A trapped particle with a non-parabolic dispersion

(a) A particle on the line has the energy K + 9x², with ħ = 1 and K = 81p⁴ + 9p³, where p is its momentum. Enclose its lowest level, written 9E₀.
(b) As in (a), with K = 81p⁴ + 18p³.
(c) As in (a), with K = 81p⁴ + 36p³.

Bounds are rounded outwards (lower ones down, upper ones up). Gaps and percentages come from the rounded numbers as printed.

(a) In momentum space the trap acts as the kinetic energy and K as the potential. Renaming p as x and dividing by 9 gives H = −d²/dx² + V. Here V = 9x⁴ + x³.

For real W(x), integrating ‖ψ′ + Wψ‖² by parts gives H = A†A + U, with A = d/dx + W and U = V + W′ − W². As A†A ≥ 0, E₀ ≥ inf U, and a number lies under U if the difference can be written with no negative term.

With W = ax, U = 9x⁴ + x³ − a²x² + a, and inf U is largest near a = 1.96. For W = 2x,
  W′ = 2 and W² = 4x²
  U = 9x⁴ + x³ − 4x² + 2
  U − 7/5 = 9x⁴ + x³ − 4x² + 3/5 = 9(x² + x/18 − 1/4)² + (5/12)(x + 3/10)² + x²/18 ≥ 0
so E₀ ≥ 7/5 = 1.4.

Upper bound. The mean energy of any trial state is at least E₀. Take ψ = φ = e^(−3x²/2), so that ψ′/φ = −3x. Averaging over the normalized φ², x is Gaussian with mean 0 and variance 1/6, so ⟨x²⟩ = 1/6, ⟨x³⟩ = 0 and ⟨x⁴⟩ = 1/12. Then
  kinetic = ⟨9x²⟩ = 3/2
  potential = ⟨9x⁴ + x³⟩ = 3/4
and E₀ ≤ 3/2 + 3/4 = 9/4 = 2.25.

So 1.40 ≤ E₀ ≤ 2.25, a gap of 39% of the zero-point energy (2.20). Numerically (uncertified) E₀ ≈ 2.198. On the same scale the lower bound misses it by 36%, and the upper by 2.4%.

(b) Here V = 9x⁴ + 2x³.

With W = ax, U = 9x⁴ + 2x³ − a²x² + a, and inf U is largest near a = 1.83. For W = 2x,
  W′ = 2 and W² = 4x²
  U = 9x⁴ + 2x³ − 4x² + 2
  U − 5/4 = 9x⁴ + 2x³ − 4x² + 3/4 = 9(x² + x/9 − 1/4)² + (1/3)(x + 3/4)² + x²/18 ≥ 0
so E₀ ≥ 5/4 = 1.25.

Upper bound. Take ψ = φ = e^(−3(x + 1/12)²/2), so that ψ′/φ = −3x − 1/4. Averaging over the normalized φ², x is Gaussian with mean −1/12 and variance 1/6, so ⟨x⟩ = −1/12, ⟨x²⟩ = 25/144, ⟨x³⟩ = −73/1728 and ⟨x⁴⟩ = 1873/20736. Then
  kinetic = ⟨9x² + 3x/2 + 1/16⟩ = 25/16 − 1/8 + 1/16 = 3/2
  potential = ⟨9x⁴ + 2x³⟩ = 1873/2304 − 73/864 = 5035/6912
and E₀ ≤ 3/2 + 5035/6912 = 15403/6912 < 2.23.

So 1.25 ≤ E₀ ≤ 2.23, a gap of 45% of the zero-point energy (2.18). Numerically (uncertified) E₀ ≈ 2.176. On the same scale the lower bound misses it by 42%, and the upper by 2.5%.

(c) Here V = 9x⁴ + 4x³.

With W = ax, U = 9x⁴ + 4x³ − a²x² + a, and inf U is largest near a = 1.55. For W = 2x,
  W′ = 2 and W² = 4x²
  U = 9x⁴ + 4x³ − 4x² + 2
  U − 4/5 = 9x⁴ + 4x³ − 4x² + 6/5 = (x + 2/3)²[9(x − 4/9)² + 8/9] + 2/135 ≥ 0
so E₀ ≥ 4/5 = 0.8.

With W = bx + a, U = 9x⁴ + 4x³ − b²x² − 2abx + b − a², and inf U is largest near a = 0.244 and b = 1.97. For W = 2x + 1/4,
  W′ = 2 and W² = 4x² + x + 1/16
  U = 9x⁴ + 4x³ − 4x² − x + 31/16
  U − 11/8 = 9x⁴ + 4x³ − 4x² − x + 9/16 = 9(x² + 2x/9 − 1/4)² + x²/18 ≥ 0
so E₀ ≥ 11/8 > 1.37.

Upper bound. Take ψ = φ = e^(−3(x + 1/6)²/2), so that ψ′/φ = −3x − 1/2. Averaging over the normalized φ², x is Gaussian with mean −1/6 and variance 1/6, so ⟨x⟩ = −1/6, ⟨x²⟩ = 7/36, ⟨x³⟩ = −19/216 and ⟨x⁴⟩ = 145/1296. Then
  kinetic = ⟨9x² + 3x + 1/4⟩ = 7/4 − 1/2 + 1/4 = 3/2
  potential = ⟨9x⁴ + 4x³⟩ = 145/144 − 19/54 = 283/432
and E₀ ≤ 3/2 + 283/432 = 931/432 < 2.16.

So 1.37 ≤ E₀ ≤ 2.16, a gap of 37% of the zero-point energy (2.12). Numerically (uncertified) E₀ ≈ 2.083. On the same scale the lower bounds 0.80 and 1.37 miss it by 61% and 34%, and the upper by 3.6%.